The 4sσ level of NeH¹⁰⁺ at R = 1.2 bohr

An electron in ℝ³ has H = −½Δ − 10/r_A − 1/r_B in atomic units, with A and B fixed 1.2 apart. In ξ = (r_A+r_B)/1.2 and η = (r_B−r_A)/1.2, 4sσ has axial angular momentum m = 0, 3 nodes in ξ and no node in η. We enclose the 4sσ eigenvalue E.

Bounds are rounded outwards (lower ones down, upper ones up). Gaps and percentages come from the printed numbers, unless stated otherwise.

At R = 0 the level is the 4s state of charge 11, at −121/32. At large R, 4sσ becomes A's n = 4 parabolic state with n₁ = 3, n₂ = 0, at −25/8.

With E = −(25/18)p², 2r_Ar_B(H−E) splits into
X = −∂(ξ²−1)∂ + p²(ξ²−1) − 13.2ξ on ξ > 1 and Y = −∂(1−η²)∂ + p²(1−η²) − 10.8η on |η| < 1.
Let α be X's fourth eigenvalue, and β Y's lowest. Both grow with p, and they cancel at the p of 4sσ. So any p and λ with α ≥ λ ≥ −β prove E ≥ −(25/18)p², and the reverse inequalities prove the reverse.

For a lower bound take p = 1.6 and λ = 6.3, and put ν = 13.2/2p = 33/8 and x = 3.2(ξ−1). Expand in Laguerre functions, f = e^(−x/2) Σ cₖLₖ(x). X is the diagonal 6.4(k+1/2) − ν(ν−1) − 13.2, plus D†D with D = x d/dx + x/2 − 25/8. D†D is a sum of squares that link neighbouring k. Dropping the squares that reach k ≥ 5 can only lower X − 6.3. It leaves a diagonal tail ≥ 2.80 and this form, exact in the proof and rounded here:
−29.19c₀² − 22.79c₁² − 16.39c₂² − 9.991c₃² − 3.591c₄² + (3.125c₀ + c₁)² + (2.125c₁ + 2c₂)² + (1.125c₂ + 3c₃)² + (0.125c₃ + 4c₄)².
Gaussian elimination, here and below on the exact form, gives the pivots −19.4 (c₀), −16.8 (c₁), −10.0 (c₂), 0.159 (c₃), 10.8 (c₄). Each negative one counts an eigenvalue under λ, and with 3 negative pivots, α ≥ 6.3.

On series Σ (2l+1)uₗPₗ(η) of Legendre polynomials, Y + 6.3 has the form Σ [(2l+1)(l²+l−4.5)uₗ² + 10.8(l+1)(uₗ−uₗ₊₁)² + 2.56(l+1)(l+2)(uₗ−uₗ₊₂)²/(2l+3)]. Dropping the squares that reach l ≥ 4 leaves a tail ≥ 15.5 and this symmetric 4×4 band matrix:
l | diagonal | to l+1 | to l+2 | pivot
0 | 8.007 | −10.8 | −1.707 | 8.01
1 | 27.97 | −21.6 | −3.072 | 13.4
2 | 63.21 | −32.4 | – | 20.2
3 | 87.97 | – | – | 16.3
With no negative pivot, β ≥ −6.3 and E ≥ −(25/18)(1.6)² ≥ −3.56.

For an upper bound keep every square, but set the coefficients with k ≥ 5 or l ≥ 4 to zero, which can only raise α and β. At p = 1.57, λ = 5.7 and ν = 660/157, X − 5.7 gives
−29.23c₀² − 22.95c₁² − 16.67c₂² − 10.39c₃² − 4.108c₄² + (3.204c₀ + c₁)² + (2.204c₁ + 2c₂)² + (1.204c₂ + 3c₃)² + (0.2038c₃ + 4c₄)² + (−0.7962c₄)²,
with pivots −19.0 (c₀), −16.6 (c₁), −10.0 (c₂), −0.0484 (c₃), 26.3 (c₄), so α < 5.7. Y + 5.7 gives Σ [(2l+1)(l²+l−5.1)uₗ² + 10.8(l+1)(uₗ−uₗ₊₁)² + 2.4649(l+1)(l+2)(uₗ−uₗ₊₂)²/(2l+3)], which is about −18 at (u₀, u₁, u₂, u₃) = (9, 6, 3, 1). So β < −5.7 and E < −3.42.

Keeping N Laguerre and L Legendre terms, and tuning p, gives these bounds on E. The spreads are the distances between the two bounds on α, and on β, at the true p.
N | L | α spread | β spread | lower | upper | gap/(−E) | time
0 | 0 | – | – | −6.50 | none | – | 8 ms
5 | 2 | 0.002 | 5 | −4.08 | −3.18 | 26% | 9 ms
5 | 4 | 0.002 | 0.4 | −3.513 | −3.456 | 1.6% | 10 ms
5 | 6 | 0.002 | 0.002 | −3.46323 | −3.46262 | 0.018% | 10 ms
6 | 8 | 0.0002 | 2×10⁻⁶ | −3.462928 | −3.462895 | 0.00095% | 10 ms
8 | 8 | 4×10⁻⁶ | 2×10⁻⁶ | −3.46291943 | −3.46291850 | 2.7×10⁻⁵% | 10 ms
10 | 10 | 1×10⁻⁷ | 6×10⁻¹⁰ | −3.462918915 | −3.462918894 | 6.1×10⁻⁷% | 9 ms
The first row, with no squares, solves 14p + 6.6/p − 43.56/p² = 24. With long cuts but one whole group of squares omitted, the bound is −5.17 without D†D (49% too low), −4.01 without 10.8(1−η) (16% too low) and −3.60 without p²(1−η²) (4.0% too low).

Uncertified, the eigenfunctions of X and Y for 4sσ have ⟨ξ⟩ = 2.642, ⟨ξ²⟩ = 9.625, ⟨η⟩ = 0.810 and ⟨η²⟩ = 0.690. So ⟨1/r_A⟩ = (5/3)(2.642 + 0.810)/(9.625 − 0.690) = 0.644, ⟨1/r_B⟩ = (5/3)(2.642 − 0.810)/(9.625 − 0.690) = 0.342. Their unrounded values give ⟨−½Δ⟩ = 3.32 and, by the virial theorem, dE/dR = 0.12.

Going through the united atom's n = 4 shell, cuts that reach a gap of 0.01% before rounding give:
level | ξ, η nodes | p | N | L | E
4sσ | 3, 0 | 1.6 | 6 | 6 | [−3.4633, −3.4628]
4pσ | 2, 1 | 1.6 | 4 | 8 | [−3.5843, −3.5840]
4pπ | 2, 0 | 1.6 | 5 | 6 | [−3.5127, −3.5124]
4dσ | 1, 2 | 1.7 | 4 | 8 | [−3.9028, −3.9026]
4dπ | 1, 1 | 1.6 | 4 | 7 | [−3.6745, −3.6742]
4dδ | 1, 0 | 1.6 | 3 | 6 | [−3.5758, −3.5754]
4fσ | 0, 3 | 1.7 | 4 | 9 | [−4.0420, −4.0418]
4fπ | 0, 2 | 1.7 | 4 | 8 | [−3.8591, −3.8589]
4fδ | 0, 1 | 1.6 | 3 | 7 | [−3.7279, −3.7278]
4fφ | 0, 0 | 1.6 | 3 | 5 | [−3.6396, −3.6393]
This proves 4fσ < 4dσ < 4fπ < 4fδ < 4dπ < 4fφ < 4pσ < 4dδ < 4pπ < 4sσ.